Is there a complete gap above band 1 of a centred rectangular lattice with plane group cm?

An atom in the infinite continuum has H = −∇² + V with

V = 5 cos x cos y − 2 sin 2y.

The coordinates are the phases bᵢ·r of the conventional cell's reciprocal basis, so ∇² = ∂x² + 0.75∂y², with energies in units of ħ²b₁²/2m. Reciprocal vectors G = (h, j) have integer entries with h + j even, and |G|² = h² + 0.75j². Bound Δ = min E₂(k) − max E₁(k), over the whole Brillouin zone of the primitive cell.

Bounds are rounded outwards (lower ones down, upper ones up), and squared distances are rounded up. Percentages and bounds on Δ come from the printed numbers, unless marked “before rounding” or “by slope”.

Term by term V ≥ −(5×1 + 2×1) = −7, and subdividing the cell proves V ≥ v = −6.08. Treated as separate oscillators (uncertified), the wells give Δ ≈ 3.0.

well at (in units of π) | per primitive cell | V | curvatures κ | quanta √(2κ) | lowest level
(0, 1.15) | 1 | −6.07 | 4.44, 8.23 | 2.98, 4.06 | −2.55

Symmetry and time reversal leave 1/4 of the zone, a quadrilateral with corners Γ = (0, 0), (0, 1), (7/8, 0) and (1/8, 1), where |k|² ≤ 49/64. Plane waves up to a cutoff give upper bounds. On the rest H(k) ≥ d(G) = (|G| − |k|max)² − 6.08. If every d exceeds −0.2, subtracting Σ V|G⟩⟨G|V/(d + 0.2) over them (Schur) gives a lower matrix, whose levels below −0.2 are lower bounds at every k. Where a coarse search puts the edges, the two matrices give:

G² up to | waves | least d | E₁ at (0, 1) | E₂ at (7/10, 0)
4 | 9 | (√7 − 0.875)² − 6.08 ≈ −2.9 | ≤ −2.37, no lower bound | ≤ 0.21, no lower bound
12 | 23 | (√15.75 − 0.875)² − 6.08 ≈ 3.5 | [−2.895, −2.821] | [−0.55, −0.38]
27 | 47 | (√27.75 − 0.875)² − 6.08 ≈ 13.2 | [−2.84494, −2.84446] | [−0.43147, −0.43056]
52 | 99 | (√55.75 − 0.875)² − 6.08 ≈ 37.4 | [−2.84477, −2.84476] | [−0.43110, −0.43109]

With 99 waves, the symmetry points and corners show that Δ ≤ −0.42 + 2.85 = 2.43:

k | levels for V = 0 | E₁ | E₂
Γ | 0, 7/4 (×4) | [−2.87, −2.86] | [−0.32, −0.31]
(1/2, 1/2) | 7/16 (×2) | [−2.86, −2.85] | [−0.43, −0.42]
(0, 1) | 3/4 (×2) | [−2.85, −2.84] | [−0.43, −0.42]
(7/8, 0) | 0.77 (×3) | [−2.85, −2.84] | [−0.43, −0.42]

In between, use that H(k) − |k|² is affine in k. Cut the domain into six cells and freeze the lowest state of each centre. Its energy is at least E₁ and convex in k, so the corners prove E₁ ≤ −2.65:

corners | top Ritz value there
Γ, (0, 1), (1/16, 1/2) | −2.68, −2.65, −2.85
Γ, (7/16, 0), (1/2, 1/2) | −2.75, −2.82, −2.73
Γ, (1/2, 1/2), (1/16, 1/2) | −2.75, −2.73, −2.82
(1/16, 1/2), (0, 1), (1/8, 1) | −2.76, −2.81, −2.81
(1/16, 1/2), (1/2, 1/2), (1/8, 1) | −2.80, −2.76, −2.74
(7/16, 0), (7/8, 0), (1/2, 1/2) | −2.80, −2.74, −2.76

For E₂, cut the domain afresh, and in each cell add to the lower matrix a large multiple of the projector on the centre's lowest state. That has rank one, so the least eigenvalue μ is still at most E₂. For any point c, μ − |k − c|² is concave in k, so its least value at the corners bounds the whole cell. With rounded entries this gives E₂ ≥ −0.58:

corners | μ there | c | squared distance to c | least difference
Γ, (0, 1), (1/16, 1/2) | −0.32, −0.43, −0.38 | (0, 0.57) | 0.25, 0.14, 0.01 | −0.57
Γ, (7/16, 0), (1/2, 1/2) | −0.41, −0.42, −0.49 | (0.3, 0.3) | 0.16, 0.09, 0.07 | −0.57
Γ, (1/2, 1/2), (1/16, 1/2) | −0.35, −0.54, −0.39 | (0.36, 0.36) | 0.23, 0.04, 0.11 | −0.58
(1/16, 1/2), (0, 1), (1/8, 1) | −0.38, −0.44, −0.44 | (0.06, 0.84) | 0.09, 0.03, 0.03 | −0.47
(1/16, 1/2), (1/2, 1/2), (1/8, 1) | −0.41, −0.48, −0.45 | (0.33, 0.73) | 0.12, 0.07, 0.10 | −0.55
(7/16, 0), (7/8, 0), (1/2, 1/2) | −0.43, −0.51, −0.43 | (0.73, 0.19) | 0.12, 0.05, 0.13 | −0.56

Conversely, E₁ ≥ −2.84476354 at (0, 1) and E₂ ≤ −0.43172047 at about (0.750, 6×10⁻⁵), found by the bisection below, so Δ ≤ 2.41304307. The slack is the distance to that, as a share of its size. Now bisect the worst cell repeatedly, each half keeping its parent's bound if that is better. Here the corner values and distances aren't rounded. For comparison, the last column uses only that √(E + 6.08) has slope at most 1 in k, with at least as many cells.

cells | max E₁ ≤ | min E₂ ≥ | Δ ≥ | slack | time | Δ ≥, by slope
2 + 2 | −2.47 | −0.94 | 1.53 | 37% | 38 ms | −2.67
6 + 6 | −2.65 | −0.57 | 2.08 | 14% | 0.1 s | −1.15
24 + 24 | −2.810 | −0.456 | 2.354 | 2.4% | 0.7 s | 0.71
100 + 100 | −2.8424 | −0.4323 | 2.4101 | 0.12% | 2.2 s | 1.71
400 + 400 | −2.84476294 | −0.43172050 | 2.41304244 | 2.6×10⁻⁵% | 8.0 s | 2.08

So 2.41304244 ≤ Δ ≤ 2.41304307, and the gap is complete. Before rounding, the cutoff's uncertainty in the two levels behind the upper bound makes up 9.3% of this interval. Discarding the cells whose bounds rule them out puts the maximum within 0.015 of (0, 1) and the minimum within 0.003 of (0.75, 0), up to symmetry, so the gap is indirect. The oscillator estimate is about 1.2 times the gap.

The same proof at other depths gives:

V scaled by | max E₁ | min E₂ | Δ
0.25 | [0.08, 0.10] | [0.57, 0.58] | [0.47, 0.50]
0.5 | [−0.81, −0.79] | [0.44, 0.46] | [1.23, 1.27]
0.75 | [−1.79, −1.78] | [0.11, 0.12] | [1.89, 1.91]
1 | [−2.84476354, −2.84476294] | [−0.43172050, −0.43172047] | [2.41304244, 2.41304307]